Weighted clusters for the spin-1/2 ring-exchange model on the stacked anisotropic triangular lattice, J = (1, 0.4, 0.2), K = 0.2

Spins 1/2 sit on the infinite stacked anisotropic triangular lattice (identical layers directly above each other). Its 3D cell has one site (A), and A(0,1,0) is A shifted by (0,1,0) cells. Each cell's four bonds form three symmetry classes:
class 1, J₁ = 1: A–A(0,1,0), A–A(1,−1,0) (in a layer, making sheets)
class 2, J₂ = 0.4: A–A(1,0,0) (in a layer, making chains)
class 3, J₃ = 0.2: A–A(0,0,1) (between layers, making chains)
H = Σ J Sᵢ·Sⱼ + K Σ R counts each bond once, with K = 0.2 and ħ = 1. Each cell has a term R on the ring A–A(0,0,1)–A(1,0,1)–A(1,0,0). It is the cyclic permutation of the four spins plus its inverse. Bound the ground-state energy per site, e.

Bounds are rounded outwards (lower ones down, upper ones up). Unless stated otherwise, gaps and percentages come from the printed numbers.

Let c₁, c₂, c₃ be the means of ⟨S·S⟩ over each class and r that of ⟨R⟩ over the rings. Then e = 2c₁ + 0.4 c₂ + 0.2 c₃ + 0.2 r. One bond has S·S = −3/4, 1/4 at total spin 0, 1, with levels −0.75, 0.25 in class 1; −0.3, 0.1 in class 2; −0.15, 0.05 in class 3. R lies between −2 and 2. Term by term, e ≥ −2 × 0.75 − 0.3 − 0.15 − 0.4 = −2.3500.

Any state bounds e from above. These repeat a unit along the given cell vectors, perhaps with commuting or disjoint gates on top, so that interval arithmetic can evaluate them on the infinite lattice.
optimized unit | repeated by | e ≤
two unentangled spins | (1,0,0) (0,1,1) (0,1,−1) | −0.45 + 10⁻⁶
one 14-site cluster | (3,−1,−1) (1,0,2) (0,2,0) | −0.5511
one 16-site cluster joined by four 4-site gates | (3,−2,0) (1,2,0) (0,0,2) | −0.5831

For Anderson's cluster bound, spread one cell's total couplings, 2 for c₁, 0.4 for c₂, 0.2 for c₃ and 0.2 for r, over the matching terms in a cluster, to make an operator W. Averaged over its symmetry copies, ⟨W⟩ = e in the ground state, so e ≥ λ for its lowest eigenvalue λ. The weights can be tuned, and other terms added with weights that cancel over equivalent places, since neither changes that average. These are six of 44 clusters tried with tuned weights, each the best trade-off of bound and simplicity in its size range, except IV, picked as a weaker contrast:
I, a square with three of its 20 neighbours: A, A(1,0,0), A(1,0,1), A(0,0,1), A(0,1,0), A(0,1,1), A(1,−1,0)
II, a square with five of its 20 neighbours: A, A(1,0,0), A(1,0,1), A(0,0,1), A(0,1,0), A(0,1,1), A(1,−1,0), A(1,1,0), A(−1,1,0)
III, a square with seven of its 20 neighbours: A, A(1,0,0), A(1,0,1), A(0,0,1), A(0,1,0), A(0,1,1), A(1,−1,0), A(1,1,0), A(−1,1,0), A(1,1,1), A(−1,1,1)
IV, a class-3 bond with ten of its 14 neighbours: A, A(0,0,1), A(0,0,−1), A(0,0,2), A(0,1,0), A(0,−1,0), A(1,−1,0), A(−1,1,0), A(0,1,1), A(0,−1,1), A(1,−1,1), A(−1,1,1)
V, A with its eight neighbours and four further sites: A, A(1,0,0), A(−1,0,0), A(0,0,1), A(0,0,−1), A(0,1,0), A(0,−1,0), A(1,−1,0), A(−1,1,0), A(1,0,1), A(1,0,−1), A(−1,0,1), A(−1,0,−1)
VI, a class-3 bond with its 14 neighbours: A, A(0,0,1), A(0,0,−1), A(0,0,2), A(1,0,0), A(−1,0,0), A(1,0,1), A(−1,0,1), A(0,1,0), A(0,−1,0), A(1,−1,0), A(−1,1,0), A(0,1,1), A(0,−1,1), A(1,−1,1), A(−1,1,1)

The table has certified lower bounds on e, with the number of free weights in brackets. The gap is from a row's best bound to the best trial state's energy, relative to 0.6331, that state's depth below the infinite-temperature energy 0.05.
cluster | sites | bonds by class | equal weights | tuned weights | added pair terms | added four-site terms | gap | seconds
I | 7 | 6+2+3 | −1.0488 | −0.9336 (4) | −0.9271 (6) | −0.9202 (24) | 53% | 0.1
II | 9 | 8+4+3 | −0.9068 | −0.8700 (6) | −0.8472 (10) | −0.8173 (53) | 37% | 0.6
III | 11 | 10+6+5 | −0.8837 | −0.8143 (10) | −0.8098 (19) | not run | 36% | 0.5
IV | 12 | 8+4+7 | −0.9561 | −0.9143 (2) | −0.9143 (3) | −0.9061 (13) | 51% | 1
V | 13 | 8+8+6 | −1.0553 | −0.7335 (4) | −0.7196 (8) | −0.6980 (46) | 18% | 5
VI | 16 | 16+8+9 | −0.8430 | −0.7252 (6) | −0.7138 (10) | not run | 21% | 11
On V, tuned weights close 68% of the gap from −1.0553, added pair terms 2.9% and added four-site terms 4.6%. The 11 sites of III beat the 12 of IV by 0.0963.

Number the sites of VI from 1 to 16. Each row's terms share its weight evenly.
for | terms | equal weight | mean in a ground state of that W | tuned weight
c₁ | 1–9, 1–10, 1–11, 1–12, 2–13, 2–14, 2–15, 2–16 | 1 | −0.274 | 1.687
c₁ | 5–9, 5–11, 6–10, 6–12, 7–13, 7–15, 8–14, 8–16 | 1 | −0.461 | 0.313
c₂ | 1–5, 1–6, 2–7, 2–8 | 0.2 | 0.116 | 0.088
c₂ | 9–12, 10–11, 13–16, 14–15 | 0.2 | 0.025 | 0.312
c₃ | 1–2 | 1/45 | −0.280 | 0.119
c₃ | 1–3, 2–4 | 2/45 | −0.112 | 0.096
c₃ | 5–7, 6–8 | 2/45 | −0.053 | −0.036
c₃ | 9–13, 10–14, 11–15, 12–16 | 4/45 | −0.168 | 0.021
r | 1–2–7–5, 6–8–2–1 | 0.1 | −0.290 | 0.171
r | 10–14–15–11, 12–16–13–9 | 0.1 | −0.783 | 0.029
Equal weights let c₁ be −0.461 on 5–9 but −0.274 on the equivalent 1–9. Tuning gives these two terms the weights 0.039 and 0.21, and both means become −0.269 in a mixture of the tuned W's lowest states. For total Sᶻ = 0, 1, 2, 3, 4, W's lowest levels are −0.7252, −0.7251, −0.7251, −0.7200, −0.6939, and no other sector goes below the least of them. With these rounded weights, interval Cholesky factorization proves W ≥ −0.7252, so e ≥ −0.7252.

That optimum still tells apart operators that the lattice makes equivalent. Added terms equalize the sets (a) and (b) in turn.
set | added terms | mean just before its turn | weight
(a) | S·S on 1–13, 1–14, 1–15, 1–16, 2–9, 2–10, 2–11, 2–12 | 0.106 | −0.215
(a) | S·S on 3–9, 3–10, 3–11, 3–12, 4–13, 4–14, 4–15, 4–16 | 0.159 | 0.174
(a) | S·S on 5–13, 5–15, 6–14, 6–16, 7–9, 7–11, 8–10, 8–12 | 0.119 | 0.041
(b) | S·S on 1–7, 1–8, 2–5, 2–6 | −0.136 | 0.071
(b) | S·S on 3–5, 3–6, 4–7, 4–8 | 0.005 | 0.049
(b) | S·S on 9–16, 10–15, 11–14, 12–13 | −0.194 | −0.12
The ten earlier weights are now 1.685, 0.315, 0.218, 0.182, 0.081, 0.203, −0.012, −0.072, 0.157, 0.043. With this rounding, W ≥ −0.7140, so e ≥ −0.7140, a gain of 0.0112. With unrounded weights, the two steps bring 24% and 76% of the gain. The table's −0.7138 comes from a separate certificate, with the weights tuned to seven decimals.

The best lower bound is the table's entry for V with added four-site terms, whose certificate isn't printed. So −0.6980 ≤ e ≤ −0.5831, which is 0.1331 to 0.2480 below the unentangled state's −0.45. Diagonalizing 16 sites with periods (2,−2,−1) (1,2,−1) (1,0,2) gives an uncertified −0.5641, which the upper bound rules out for the infinite lattice.
uncertified mean | optimum of cluster V | best trial state | difference × coefficient in e
c₁ | −0.2911 | −0.3190 | −0.0558
c₂ | 0.0408 | 0.2070 | 0.0665
c₃ | −0.1670 | −0.1980 | −0.0062
r | −0.4929 | 0.0582 | 0.1102
The last column adds up to 0.1147, which differs from cluster V's gap of 0.1149 owing to rounding.

Retuning cluster V, without added terms, at other values of K gives these bounds, beside its uncertified means:
K | e ≥ | c₁ | c₂ | c₃ | r
−0.4 | −1.3395 | −0.36 | 0.24 | 0.23 | 1.91
−0.2 | −0.9639 | −0.37 | 0.24 | 0.22 | 1.84
0 | −0.6819 | −0.37 | 0.24 | −0.19 | 0.09
0.4 | −0.9055 | −0.20 | −0.08 | −0.15 | −1.09
0.6 | −1.1372 | −0.17 | −0.11 | −0.15 | −1.22
1 | −1.6551 | −0.12 | −0.12 | −0.15 | −1.34
Used as a trial state at another K, the original ground state has energy e + (r)(K − 0.2), which can't be below that row's bound. Since e ≤ −0.5831, K = 1 gives r ≥ (−1.6551 + 0.5831)/0.8 ≥ −1.340 and K = 0 gives r ≤ (−0.6819 + 0.5831)/(−0.2) ≤ 0.494.